Extending a lower bound as orbitals are added: two C–F σ bonds of difluorocarbene with its F1–C–F3 angle at 160°

Difluorocarbene (CF₂, SMILES F[C]F, with its heavy atoms numbered from the left), with its F1–C–F3 angle set to 160°. Bond lengths in Å: F1–C, C–F3 1.30. We keep 4 electrons in 4 localized RHF/6-31G orbitals, and freeze the other 20. Filled in the mean field: 1 = σ(F1–C), 2 = σ(C–F3). Empty: 3 = σ*(F1–C), 4 = σ*(C–F3).

Let a_p and b_p remove an up and a down electron from orbital p, and E_pq = a_p†a_q + b_p†b_q. Then H = Σ h_pq E_pq + ½ Σ (pq|rs) (E_pq E_rs − δ_qr E_ps) is defined by these rounded integrals, with h_pq = h_qp and (pq|rs) = (qp|rs) = (rs|pq). Any others are set to zero. That can drop small repulsion integrals, apart from their mean field, which we add to h. With that and the rounding, this H is only a model of the active space. Energies are in millihartree.
h11 = −2837, h22 = −2837, h33 = −1643, h44 = −1643, h12 = −6, h13 = 23, h14 = −11, h23 = 11, h24 = −23, h34 = 228
(11|11) = 899, (11|22) = 346, (11|33) = 722, (11|44) = 420, (22|22) = 899, (22|33) = 420, (22|44) = 722, (33|33) = 666, (33|44) = 481, (44|44) = 666
(12|12) = 6, (13|13) = 191, (14|14) = 16, (23|23) = 16, (24|24) = 191, (34|34) = 32
(11|12) = −5, (11|13) = 135, (11|14) = −29, (11|23) = −28, (11|24) = 83, (22|12) = −5, (22|13) = −83, (22|14) = 28, (22|23) = 29, (22|24) = −135, (33|12) = 2, (33|13) = 33, (33|14) = −13, (33|23) = −18, (33|24) = 86, (33|34) = 4, (44|12) = 2, (44|13) = −86, (44|14) = 18, (44|23) = 13, (44|24) = −33, (44|34) = 4
(12|13) = −15, (12|14) = 8, (12|23) = −8, (12|24) = 15, (12|34) = −11, (13|14) = −14, (13|23) = −2, (13|24) = −26, (14|23) = −8, (14|24) = −2, (14|34) = −17, (23|24) = −14, (23|34) = 17

We have numbered the empty orbitals roughly in order of falling occupation, from a preliminary diagonalization of the whole active space. We begin with orbitals 1 to 3, dropping every term of H that has another, and then bring back orbital 4. H, E₀, the operators and the sums over orbitals always refer to the orbitals kept so far.

E₀ is the lowest energy of this finite-basis H for 4 electrons with total spin 0. ⟨H⟩ is linear in the moments γ_pq = ⟨E_pq⟩ and Γ(pq|rs) = ⟨E_pq E_rs⟩ − δ_qr γ_ps, the spin-free one- and two-electron reduced density matrices (RDMs). As H is real, we can take the state to be real, with γ_pq = γ_qp and Γ(pq|rs) = Γ(rs|pq) = Γ(qp|sr). Minimizing ⟨H⟩ over all values of the moments that meet a chosen set of necessary conditions is a semidefinite program, and gives a lower bound (the variational 2-RDM method, or bootstrap).

Our operators are the excitations E_pq, the triplet excitations M_pq = √6 b_p†a_q, the singlet pairs S_pq = b_q a_p + b_p a_q, the triplet pairs T_pq = √6 a_q a_p, the hole pairs S† and T†, and c_p = √2 a_p and c†. The square roots only clear fractions. Averaging a state over all directions of its spin leaves γ and Γ unchanged, so we always do so, for trial states too. Then γ and Γ determine the averages of our operators' products. Normal ordering gives
⟨E_pq†E_rs⟩ = δ_pr γ_qs + Γ(qp|rs)
⟨M_pq†M_rs⟩ = 3δ_pr γ_qs − Γ(qp|rs) − 2Γ(qs|rp)
⟨S_pq†S_rs⟩ = Γ(pr|qs) + Γ(ps|qr)
⟨T_pq†T_rs⟩ = Γ(pr|qs) − Γ(ps|qr)
For holes, add 2δ_pq w_rs + 2δ_rs w_pq − δ_ps w_rq − δ_rq w_ps to each Γ(pq|rs), where w = δ − γ.

The N-representability conditions that we impose are:
- Sum rules, two for the number of electrons and one for the total spin: Σ γ_pp = 4, Σ_r Γ(pq|rr) = 3γ_pq and Σ_r Γ(pr|rq) = 0.
- Box bounds: 0 ≤ γ_pp ≤ 2, 0 ≤ Γ(pp|qq) ≤ 4, and any other γ is within ±1 and Γ within ±2.
- ⟨A†A⟩ ≥ 0 for each single operator A above.
- The square O†O has ⟨O†O⟩ ≥ 0 for every real combination O of the operators in a chosen basis, so that their moment matrix ⟨A†B⟩ is positive semidefinite. It has a block for each type of operator, and the constant 1 counts as type E. Complete blocks give the P (S, T), Q (S†, T†) and G (E, M) conditions. With only two holes, as at the start, Q alone would already be exact.

This H is small enough to diagonalize, so we do that first. To make a trial state, we take the main kets of the exact lowest state, and optimize and round their amplitudes. This trial state, which we don't normalize, gives an upper bound. In its kets, pq creates the singlet pair a_p†b_q† + a_q†b_p†, and pp creates a_p†b_p†.
ψ = 50|11 22⟩ − 4|22 33⟩
Its energy is U ≈ −8192.906, and its correlation energy, counted from its first ket, is 14.9. The orbitals hold 1.99, 2.00 and 0.01 electrons. By the gap we mean U minus the lower bound, and by a gain or loss a rise or fall of the lower bound. We also solve with complete blocks beforehand, and use that bound and E₀ to judge our progress and decide when to stop.

We start with an empty basis. The bound is then −9916.

At each step we look for single operators or small groups that would rule out the current minimizer, and shortlist them, mainly by cheap estimates that use ψ. We try each candidate by solving again, and keep the one that raises the bound most per operator. Those that we show or work through are picked afterwards: the winner, and a sample that favours large gains and violations. Choices are made before rounding, and ties or very near ties are broken arbitrarily. Gains, losses and computed bounds follow from the rounded gaps, so a very small gain or loss shows as zero. Moments, matrix entries, weights and other diagnostics are each rounded from unrounded values, so they can disagree in the last digits, or show as zero when small. Numbers are computed in floating point unless they are called proved. Proved bounds are rounded outwards, and the windows between them come from the printed numbers, as do percentages. By the minimizer we mean the optimal moments, taken near their analytic centre if they aren't unique.

The dual solution is a certificate: it writes ⟨H⟩ as the bound plus nonnegative terms, such as weighted squares. A term's slack is its value in ψ, so the slacks add up to the gap and show where the bound, or ψ, falls short. In a tight certificate, an operator's square can therefore have a large weight only if the operator nearly annihilates ψ. A certificate's split into squares isn't unique, so squares that we quote in different places can come from different splits. In tables, O combines the new operators, and perhaps some already in the basis, so that its square has a negative average at the minimizer.

Step 1. The gap is 1723. We try 22 candidates, and show 7.
The off-diagonal moments that lower the minimizer's energy most, relative to ψ, are Γ(11|13) = −2 (0.00 in ψ; coefficient 270 in ⟨H⟩, counting every term with this moment), Γ(13|13) = −2 (−0.16 in ψ; coefficient 191 in ⟨H⟩) and Γ(13|22) = 2 (0.00 in ψ; coefficient −166 in ⟨H⟩).
add | O | ⟨O†O⟩ | in ψ | gain
E21, E23 | E21 − E23 | −4.0 | 0 | 496
M11, M13, M22, M23 | M13 − M23 − 0.9 M11 + 0.9 M22 | −50 | <0.1 | 1190
M13, M22, M23 | M22 + 0.9 M13 − 0.9 M23 | −27 | <0.1 | 684
M13, M31 | M13 − 0.6 M31 | −5.0 | 1.6 | 367
S11, S33 | S33 + 0.6 S11 | −3.4 | 1.1 | 366
S12, S23 | S23 − 0.8 S12 | −5.1 | 1.3 | 479
S12†, S23† | S12† − S23† | −8.0 | 0 | 496
We keep M11, M13, M22 and M23. Since M13 takes an electron from the nearly empty σ*(F1–C), it nearly annihilates ψ, and its square averages to only 0.038 there. The new certificate has M13 in the square of M13 + 0.5 M22 − 0.41 M11 + …, with weight 82, and its cross terms with M13 supply 204 of the coefficient 270 of Γ(11|13) in ⟨H⟩.

Step 2. The gap is 533. We try 22 candidates, and show 9.
Terms with most slack, taking at most one from each block: 191(2 + Γ(13|13)) has 352.
(a) The minimizer has Γ(12|13) = 2 (0.00 in ψ; coefficient −30 in ⟨H⟩) and Γ(12|32) = 2 (0.00 in ψ; coefficient −16 in ⟨H⟩). For A = M21, B = M13, C = M32 and D = M12,
⟨A†A⟩ = 3γ11 − 2Γ(11|22) − Γ(12|21) = 0
⟨A†B⟩ = −3Γ(12|13) = −6, ⟨B†B⟩ = 3γ33 − 2Γ(11|33) − Γ(13|31) = 0
⟨A†C⟩ = −3Γ(12|32) = −6, ⟨B†C⟩ = −3Γ(13|23) = −6, ⟨C†C⟩ = 3γ22 − 2Γ(22|33) − Γ(23|32) = 6
⟨A†D⟩ = −3Γ(12|12) = 6, ⟨B†D⟩ = 3γ23 − 2Γ(11|23) − Γ(12|31) = 0, ⟨C†D⟩ = −Γ(12|23) − 2Γ(13|22) = 0, ⟨D†D⟩ = 3γ22 − 2Γ(11|22) − Γ(12|21) = 0
So O = A + 0.8B + 0.6C − 0.5D has ⟨O†O⟩ = −26, against 2.2 in ψ.
Adding M12, M21 and M32 would constrain Γ(12|13), Γ(12|32), Γ(23|23), Γ(12|12) and 4 more, whose box-bound terms have slack 60 + 32 + 32 + 12 + 20 = 156. They gain 166, and separately they gain 52, 80 and 42.
(b) The minimizer has Γ(13|13) = −2 (−0.16 in ψ; coefficient 191 in ⟨H⟩), γ11 = 2, γ33 = 0, Γ(11|33) = 0 and Γ(13|31) = 0. For O = M13 − 0.6 M31,
⟨O†O⟩ = [3γ33 − 2Γ(11|33) − Γ(13|31)] + 0.36[3γ11 − 2Γ(11|33) − Γ(13|31)] + 3.6Γ(13|13) = 0.00 + 2.16 − 7.20 = −5.04, against 1.6 in ψ.
Adding M31 would constrain Γ(13|13) and Γ(13|23), whose box-bound terms have slack 352 + 8 = 360. It gains 375.
Gains from other candidates: E13 and E31 → 354; M12 → 52; M12, M31 and M32 → 520; M21 → 80; S11 and S33 → 361; S11† and S23† → 60; S11† and S33† → 367.
We keep M31, which moves an electron from σ(F1–C) to σ*(F1–C) and flips its spin. To see why M13 and M31 go together, note that M13|22 33⟩ = −M31|11 22⟩. These kets have amplitudes −4 and 50 in ψ, so they cancel in M13 − 0.08 M31. Its square averages to 0 in ψ, against 0.038 for M13 alone. The new certificate has M31 in the square of M13 + 0.2 M22 − 0.08 M31 + …, with weight 405, and its cross terms with M31 supply all of the coefficient 191 of Γ(13|13) in ⟨H⟩.

Step 3. The gap is 158.1. We try 22 candidates, and show 11.
Terms with most slack: 30(2 − Γ(12|13)) has 60; 16(2 − Γ(12|32)) has 32.
(a) The minimizer has Γ(12|13) = 2 (0.00 in ψ; coefficient −30 in ⟨H⟩), γ11 = 1.99, γ33 = 0.01, Γ(11|22) = 3.98, Γ(11|33) = 0.00, Γ(12|21) = −1.99 and Γ(13|31) = 0.00. For O = M13 + M21,
⟨O†O⟩ = [3γ33 − 2Γ(11|33) − Γ(13|31)] + [3γ11 − 2Γ(11|22) − Γ(12|21)] − 6Γ(12|13) = 0.03 + 0.00 − 12.00 = −11.97, against less than 0.1 in ψ.
Adding M21 would constrain Γ(12|13), γ12 and Γ(11|23), whose box-bound terms have slack 60 + 20 + 2 = 82. It gains 82.0.
(b) The minimizer has Γ(12|32) = 2 (0.00 in ψ; coefficient −16 in ⟨H⟩), γ22 = 2, Γ(22|33) = 0.02 and Γ(23|32) = −0.01. For O = M12 + M23,
⟨O†O⟩ = [3γ22 − 2Γ(11|22) − Γ(12|21)] + [3γ33 − 2Γ(22|33) − Γ(23|32)] − 6Γ(12|32) = 0.03 + 0.00 − 12.00 = −11.97, against less than 0.1 in ψ.
Adding M12 would constrain Γ(12|13), Γ(12|32), γ12 and Γ(11|23), whose box-bound terms have slack 60 + 32 + 20 + 2 = 114. It gains 111.5.
Gains from other candidates: E12, E21 and E23 → 44.0; E12 and E23 → 32.0; E12 and E31 → 54.9; E13 and E21 → 60.0; E23 and E32 → 31.7; M12, M21 and M32 → 157.9; S11 and S23 → 56.5; S11†, S13† and S22† → 44.0; S11† and S23† → 60.0.
We keep M12, which moves an electron from σ(C–F3) to σ(F1–C) and flips its spin. Since M12 puts an electron into the nearly full σ(F1–C), it nearly annihilates ψ, and its square averages to only 0.038 there. The new certificate has M12 in the square of M13 − 0.18 M12 − 0.08 M31 − 0.05 M11 + …, with weight 342, and its cross terms with M12 supply all of the coefficient −30 of Γ(12|13) in ⟨H⟩.

Steps 4 and 5, showing only what we keep:
step | gap | add | O | ⟨O†O⟩ | in ψ | gain
4 | 46.6 | M32 | M23 − 0.6 M32 | −5.1 | 2.1 | 33.9
5 | 12.73 | M21 | M12 − M21 | −12 | <0.1 | 12.50

With 8 operators added, the gap is 0.231. We stop here, and accept this gap against the 0.185 that complete blocks would leave. We try removing each operator in turn, but drop none.

The sum-of-squares certificate for the conditions that we chose, rounded to rational numbers and verified in exact arithmetic, proves E₀ ≥ −8193.138.

With the trial state, we have proved −8193.138 ≤ E₀ ≤ −8192.906, a window of 0.232, or 1.6% of ψ's correlation energy. Our earlier diagonalization gave E₀ ≈ −8193.091, so the lower bound is off by 0.047 and the upper by 0.185.

Now bring back orbital 4, σ*(C–F3). That can lower E₀, so the last lower bound need not hold.

As before, we first diagonalize H, solve with complete blocks, and make a trial state:
ψ = 200|11 22⟩ − 16|11 44⟩ − 16|22 33⟩ + 2|11 34⟩ + 2|22 34⟩ + |13 24⟩ + |33 44⟩
Its energy is U ≈ −8209.852, and its correlation energy, counted from its first ket, is 32. The orbitals hold 1.99, 1.99, 0.01 and 0.01 electrons.

With the basis that we have, the bound is −12508.

No operator in the basis acts on the new orbital yet. So for as long as box bounds account for over 30% of the gap, we try whole classes of operators that do, and keep the class that gains most per operator if it closes at least a fifth of the gap. The gap is 4298.
Terms with most slack: 243(2 − Γ(22|24)) has 485; 456(1 + γ34) has 455.
Off the diagonal, the energy is lowered most by Γ(22|24) = 2 (0.00 in ψ; coefficient −270 in ⟨H⟩), γ34 = −1 (0.00 in ψ; coefficient 456 in ⟨H⟩) and Γ(24|24) = −2 (−0.16 in ψ; coefficient 191 in ⟨H⟩).
add | gain
E14, E24, E34 | 667
E14, E24, E34, E41, E42, E43, E44 | 1719
E41, E42, E43 | 490
M14, M24, M34 | 3324
M14, M24, M34, M41, M42, M43, M44 | 4272
M41, M42, M43 | 2837
S14, S24, S34, S44 | 992
S14†, S24†, S34†, S44† | 970
T14, T24, T34 | 0
T14†, T24†, T34† | 0
We keep M14, M24 and M34.

The gap is 974.
Terms with most slack: 191(2 + Γ(24|24)) has 352; 272(1 + γ24) has 272.
Off the diagonal, the energy is lowered most by Γ(24|24) = −2 (−0.16 in ψ; coefficient 191 in ⟨H⟩), Γ(11|24) = −1.99 (0.00 in ψ; coefficient 166 in ⟨H⟩) and Γ(24|33) = −1.48 (0.00 in ψ; coefficient 172 in ⟨H⟩).
add | gain
E14, E24, E34 | 0
E14, E24, E34, E41, E42, E43, E44 | 749
E41, E42, E43 | 3
M41, M42, M43 | 920
M41, M42, M43, M44 | 948
S14, S24, S34, S44 | 399
S14†, S24†, S34†, S44† | 344
T14, T24, T34 | 0
T14†, T24†, T34† | 5
We keep M41, M42 and M43.

If a square averages to −v at the minimizer, forcing it up to zero should raise the bound by about kv²/2, where k is its stiffness. A new operator often gains more than that, since it allows other squares too. One extra solve gives the stiffness of every square: 1/k = gᵀ(∇²Φ)⁻¹g, where g is the gradient of that average with respect to the independent moments, and Φ = −μ Σ log det is the interior-point solver's barrier, summed over the blocks and scalar inequalities, at the central path's point with μ = gap/200. These estimates can be a poor guide, so we leave them out at steps where box bounds account for much of the gap.

Step 1. The gap is 54.1. We try 22 candidates, and show 9.
add | lowest eigenvector of the enlarged matrix | eigenvalue −v | eigenvector's square in ψ | k | kv²/2 | gain
M33 | 0.7 M33 + 0.5 M34 − 0.3 M43 − 0.2 M14 + … | −0.43 | 0.018 | 1.2 | 0.1 | 27.6
M44 | 0.7 M44 + 0.5 M43 − 0.3 M34 + 0.2 M23 + … | −0.43 | 0.018 | 1.2 | 0.1 | 27.6
S13, S14 | 0.8 S13 + 0.6 S14 | −0.10 | 0.003 | 1800 | 9.0 | 18.8
S23, S24 | 0.8 S24 + 0.6 S23 | −0.10 | 0.003 | 1800 | 9.0 | 18.8
S13†, S24† | 0.7 S13† − 0.7 S24† | −0.054 | 0.0004 | 3600 | 5.2 | 9.0
T13, T14 | 0.8 T13 + 0.6 T14 | −0.20 | 0.011 | 410 | 8.2 | 13.0
T12†, T13†, T14† | 0.8 T13† − 0.6 T14† − 0.2 T12† | −0.22 | 0.011 | 230 | 5.6 | 13.0
T12†, T23†, T24† | 0.8 T24† − 0.6 T23† − 0.2 T12† | −0.22 | 0.011 | 230 | 5.6 | 13.0
T23†, T24† | 0.8 T24† − 0.6 T23† | −0.20 | 0.011 | 410 | 8.2 | 13.0
We keep M33, which flips the spin in σ*(F1–C). The new certificate has M33 in the square of M33 + 0.64 M34 − 0.64 M43 + 0.57 M22 + …, with weight 90, and its cross terms with M33 supply 345 of the coefficient 456 of γ34 in ⟨H⟩.

Step 2. The gap is 26.49. We try 22 candidates, and show 10.
(a) The minimizer has Γ(11|11) = 1.933 (1.99 in ψ), Γ(13|13) = −0.27 (−0.16 in ψ; coefficient 191 in ⟨H⟩), γ11 = 1.961, γ33 = 0.04 and Γ(33|33) = 0.02. For O = S11† + 0.1 S33†,
⟨O†O⟩ = [4 − 4γ11 + 2Γ(11|11)] + 0.01[4 − 4γ33 + 2Γ(33|33)] + 0.4Γ(13|13) = 0.022 + 0.039 − 0.108 = −0.047, against 0.0024 in ψ.
Adding S11† and S33† would give the enlarged matrix the lowest eigenvalue −0.052, whose eigenvector's square has stiffness 4200, which suggests a gain of 5.7. They gain 7.91.
(b) The minimizer has γ33 = 0.039 (0.013 in ψ) and γ34 = −0.023 (−0.003 in ψ; coefficient 456 in ⟨H⟩). For A = T13†, B = T24† and C = T14†,
⟨A†A⟩ = 6 − 3γ11 − 3γ33 + Γ(11|33) − Γ(13|31) = 0
⟨A†B⟩ = Γ(12|34) − Γ(14|32) = 0.013, ⟨B†B⟩ = 6 − 3γ22 − 3γ44 + Γ(22|44) − Γ(24|42) = 0
⟨A†C⟩ = −3γ34 + Γ(11|34) − Γ(13|41) = 0.034, ⟨B†C⟩ = −3γ12 + Γ(12|44) − Γ(14|42) = 0.004, ⟨C†C⟩ = 6 − 3γ11 − 3γ44 + Γ(11|44) − Γ(14|41) = 0.07
So O = A − 0.6B − 0.3C has ⟨O†O⟩ = −0.028, against 0.0015 in ψ.
Adding T13†, T14† and T24† would give eigenvalue −0.019 and stiffness 3800, so we expect 0.69. They gain 1.19.
(c) The minimizer has Γ(22|22) = 1.933 (1.99 in ψ), Γ(24|24) = −0.27 (−0.16 in ψ; coefficient 191 in ⟨H⟩), γ22 = 1.961, γ44 = 0.04 and Γ(44|44) = 0.02. For O = S22† + 0.1 S44†,
⟨O†O⟩ = [4 − 4γ22 + 2Γ(22|22)] + 0.01[4 − 4γ44 + 2Γ(44|44)] + 0.4Γ(24|24) = 0.022 + 0.039 − 0.108 = −0.047, against 0.0024 in ψ.
Adding S22† and S44† would give eigenvalue −0.052 and stiffness 4200, so we expect 5.7. They gain 7.91.
Gains from other candidates: E11, E22 and E33 → 2.87; E11, E22 and E44 → 2.87; E13, E24 and E31 → 1.41; E13, E24 and E42 → 1.41; S11 and S33 → 4.35; S22† and S24† → 1.27; T13, T23 and T24 → 1.19.
We keep S11† and S33†. Note that S11†|22 33⟩ = S33†|11 22⟩. These kets have amplitudes −16 and 200 in ψ, so they cancel in S11† + 0.08 S33†. Its square averages to 0.00080 in ψ, against 0.026 for S11† alone. The new certificate has S33† in the square of S11† + 0.11 S33†, with weight 349, and its cross terms with S33† supply 153 of the coefficient 191 of Γ(13|13) in ⟨H⟩.

Step 3. The gap is 18.58. We try 22 candidates, and show 12.
Slack in each block or other part of the certificate, leaving out any that rounds to zero: box bounds 0.1, single operators 0.3, M 16.7, S† 1.5.
Terms with most slack: the square of M23 − 0.52 M14 + 0.31 M43 + 0.29 M21 + … with weight 73 has 6.1; the square of S11† + 0.11 S33† with weight 349 has 1.5.
(a) The minimizer has Γ(22|22) = 1.967 (1.987 in ψ) and Γ(24|24) = −0.22 (−0.16 in ψ; coefficient 191 in ⟨H⟩). For A = S22†, B = S11† and C = S44†,
⟨A†A⟩ = 4 − 4γ22 + 2Γ(22|22) = 0.038
⟨A†B⟩ = 2Γ(12|12) = −0.015, ⟨B†B⟩ = 4 − 4γ11 + 2Γ(11|11) = 0.05
⟨A†C⟩ = 2Γ(24|24) = −0.45, ⟨B†C⟩ = 2Γ(14|14) = −0.15, ⟨C†C⟩ = 4 − 4γ44 + 2Γ(44|44) = 3.93
So O = A + 0.5B + 0.1C has ⟨O†O⟩ = −0.030, against 0.010 in ψ.
Adding S22† and S44† would give eigenvalue −0.050 and stiffness 1500, so we expect 1.9. They gain 1.97, and separately they gain 0.30 and 0.56.
(b) The minimizer has Γ(13|24) = 0.29 (0.02 in ψ; coefficient −52 in ⟨H⟩). For A = E13, B = E24, C = E31 and D = E42,
⟨A†A⟩ = γ33 + Γ(13|31) = 0.03
⟨A†B⟩ = Γ(13|42) = 0.006, ⟨B†B⟩ = γ44 + Γ(24|42) = 0.03
⟨A†C⟩ = Γ(13|13) = −0.21, ⟨B†C⟩ = Γ(13|24) = 0.29, ⟨C†C⟩ = γ11 + Γ(13|31) = 1.97
⟨A†D⟩ = Γ(13|24) = 0.29, ⟨B†D⟩ = Γ(24|24) = −0.22, ⟨C†D⟩ = Γ(13|42) = 0.01, ⟨D†D⟩ = γ22 + Γ(24|42) = 1.97
So O = A − B + 0.2C − 0.2D has ⟨O†O⟩ = −0.20, against 0.049 in ψ.
Adding E13, E24, E31 and E42 would give eigenvalue −0.10 and stiffness 610, so we expect 3.1. They gain 4.84.
Gains from other candidates: S11, S22 and S44 → 1.77; S11 and S33 → 0.74; S13 and S24 → 0.89; S13† → 1.03; S22† → 0.30; S22† and S34† → 1.07; S22†, S34† and S44† → 3.00; S24† → 0.03; S34† → 0.74; T13†, T14† and T24† → 1.56.
We keep E13, E24, E31 and E42. Note that E13|22 33⟩ = E31|11 22⟩. These kets have amplitudes −16 and 200 in ψ, so they cancel in E13 + 0.08 E31. Its square averages to 0.00040 in ψ, against 0.013 for E13 alone. The new certificate has E31 in the square of E24 − 0.34 E13 + 0.12 E42 − 0.06 E31, with weight 148, and its cross terms with E31 supply −19 of the coefficient −52 of Γ(13|24) in ⟨H⟩.

Step 4. The gap is 13.74. We try 25 candidates, and show 9.
Slack by part: box bounds 0.1, single operators 0.3, E 0.6, M 11.4, S† 1.3.
add | eigenvector | −v | in ψ | k | kv²/2 | gain
E14 | 0.7 E24 − 0.6 E13 − 0.4 E14 + 0.09 E42 + … | −0.0015 | 0.0027 | 31000 | 0.03 | 0.06
E22 | 0.7 E24 − 0.7 E13 + 0.1 E42 − 0.04 E22 + … | −0.0042 | 0.010 | 31000 | 0.27 | 0.37
S11, S33 | S33 + 0.1 S11 | −0.022 | 0.0027 | 6000 | 1.5 | 1.57
S22, S44 | S44 + 0.1 S22 | −0.016 | 0.0040 | 11000 | 1.4 | 1.70
S13† | 0.8 S13† + 0.6 S11† + 0.04 S33† | −0.010 | 0.0008 | 13000 | 0.65 | 1.50
S14† | 0.9 S11† − 0.3 S14† + 0.1 S33† | −0.0029 | 0.0047 | 47000 | 0.20 | 0.48
S22†, S34†, S44† | 0.7 S22† + 0.7 S11† + 0.1 S44† + 0.09 S33† + … | −0.070 | 0.017 | 1600 | 3.9 | 5.90
S22†, S44† | 0.8 S22† + 0.6 S11† + 0.1 S44† + 0.08 S33† | −0.061 | 0.015 | 1600 | 3.0 | 3.21
S34† | S11† + 0.1 S33† − 0.08 S34† | −0.011 | 0.0091 | 9300 | 0.56 | 1.36
We keep S22†, S34† and S44†. Note that S22†|11 44⟩ = S44†|11 22⟩. These kets have amplitudes −16 and 200 in ψ, so they cancel in S22† + 0.08 S44†. Its square averages to 0.00080 in ψ, against 0.026 for S22† alone. The new certificate has S44† in the square of S22† + 0.15 S11† + 0.1 S44† − 0.04 S34† + …, with weight 297, and its cross terms with S44† supply 115 of the coefficient 191 of Γ(24|24) in ⟨H⟩.

Step 5. The gap is 7.84. We try 24 candidates, and show 12.
(a) The minimizer has Γ(33|44) = 0.023 (0.001 in ψ). For A = E33, B = E44, C = E11 and D = E22,
⟨A†A⟩ = γ33 + Γ(33|33) = 0.032
⟨A†B⟩ = Γ(33|44) = 0.023, ⟨B†B⟩ = γ44 + Γ(44|44) = 0.032
⟨A†C⟩ = Γ(11|33) = 0, ⟨B†C⟩ = Γ(11|44) = 0.030, ⟨C†C⟩ = γ11 + Γ(11|11) = 3.955
⟨A†D⟩ = Γ(22|33) = 0.030, ⟨B†D⟩ = Γ(22|44) = 0, ⟨C†D⟩ = Γ(11|22) = 3.930, ⟨D†D⟩ = γ22 + Γ(22|22) = 3.955
So O = A − B + 0.8C − 0.8D has ⟨O†O⟩ = −0.046, against 0.0030 in ψ.
Adding E11, E22, E33 and E44 would give eigenvalue −0.016 and stiffness 20000, so we expect 2.6. They gain 4.26.
(b) The minimizer has Γ(13|13) = −0.187 (−0.159 in ψ; coefficient 191 in ⟨H⟩), Γ(33|33) = 0.0104 (0.0127 in ψ) and Γ(11|11) = 1.98. For O = S33 + 0.1 S11,
⟨O†O⟩ = 2Γ(33|33) + 0.02Γ(11|11) + 0.4Γ(13|13) = 0.0208 + 0.0396 − 0.0748 = −0.0144, against 0.0016 in ψ.
Adding S11 and S33 would give eigenvalue −0.014 and stiffness 7800, so we expect 0.76. They gain 1.07.
(c) The minimizer has Γ(11|13) = −0.04 (0.00 in ψ; coefficient 270 in ⟨H⟩). For A = S13† and B = S11†,
⟨A†A⟩ = 2 − γ11 − γ33 + Γ(11|33) + Γ(13|31) = 0
⟨A†B⟩ = −2γ13 + 2Γ(11|13) = −0.0110, ⟨B†B⟩ = 4 − 4γ11 + 2Γ(11|11) = 0.038
So O = A + 0.3B has ⟨O†O⟩ = −0.0032, against 0.0027 in ψ.
Adding S13† would give eigenvalue −0.0044 and stiffness 29000, so we expect 0.28. It gains 0.81.
Gains from other candidates: the constant → 0.31; E11 → 0.30; E23 → 0.01; E32 → 0.04; S11, S13 and S33 → 1.39; S22 and S44 → 1.07; S14† → 0.16; S24† → 0.81; T23† and T24† → 0.78.
We keep E11, E22, E33 and E44. The sum E11 + E33 counts the electrons in σ(F1–C) and σ*(F1–C) together, and that number fluctuates much less than its parts: its variance is 0.00039 in ψ, against 0.026 for E11 alone. The new certificate has E11 in the square of E33 − E44 + 0.93 E11 + 0.34 E24 + 0.02 E42 + …, with weight 147, and its cross terms with E11 supply 99 of the coefficient 166 of Γ(11|24) in ⟨H⟩.

With 20 operators added, the gap is 3.58. We stop here to keep the program small. We try removing each operator in turn, but drop none.

The sum-of-squares certificate for the conditions that we chose, rounded to rational numbers and verified in exact arithmetic, proves E₀ ≥ −8213.43. These are some of its main squares:
weight | operator | slack
219 | S22† + 0.09 S44† − 0.03 S34† + 0.03 S11† + … | 0.43
219 | S11† + 0.08 S33† − 0.03 S34† + … | 0.41
146 | M24 + 0.27 M23 − 0.17 M33 − 0.13 M34 + … | 0.35
141 | M13 + 0.28 M14 + 0.09 M23 + 0.08 M43 + … | 0.35
128 | E33 − E44 + 0.91 E11 − 0.91 E22 | 0.22

With the trial state, we have proved −8213.43 ≤ E₀ ≤ −8209.85, a window of 3.58, or 11% of ψ's correlation energy. Our earlier diagonalization gave E₀ ≈ −8210.53, so the lower bound is off by 2.90 and the upper by 0.68.

Here is a summary, with the gaps that complete blocks would leave, alone and with the T1 and T2 conditions (⟨O†O + OO†⟩ ≥ 0 for every cubic O):
orbitals | operators kept | gap | with P, Q and G | with T1 and T2 too
3 | 8 | 0.231 | 0.185 | 0.185
4 | 28 | 3.58 | 1.087 | 0.683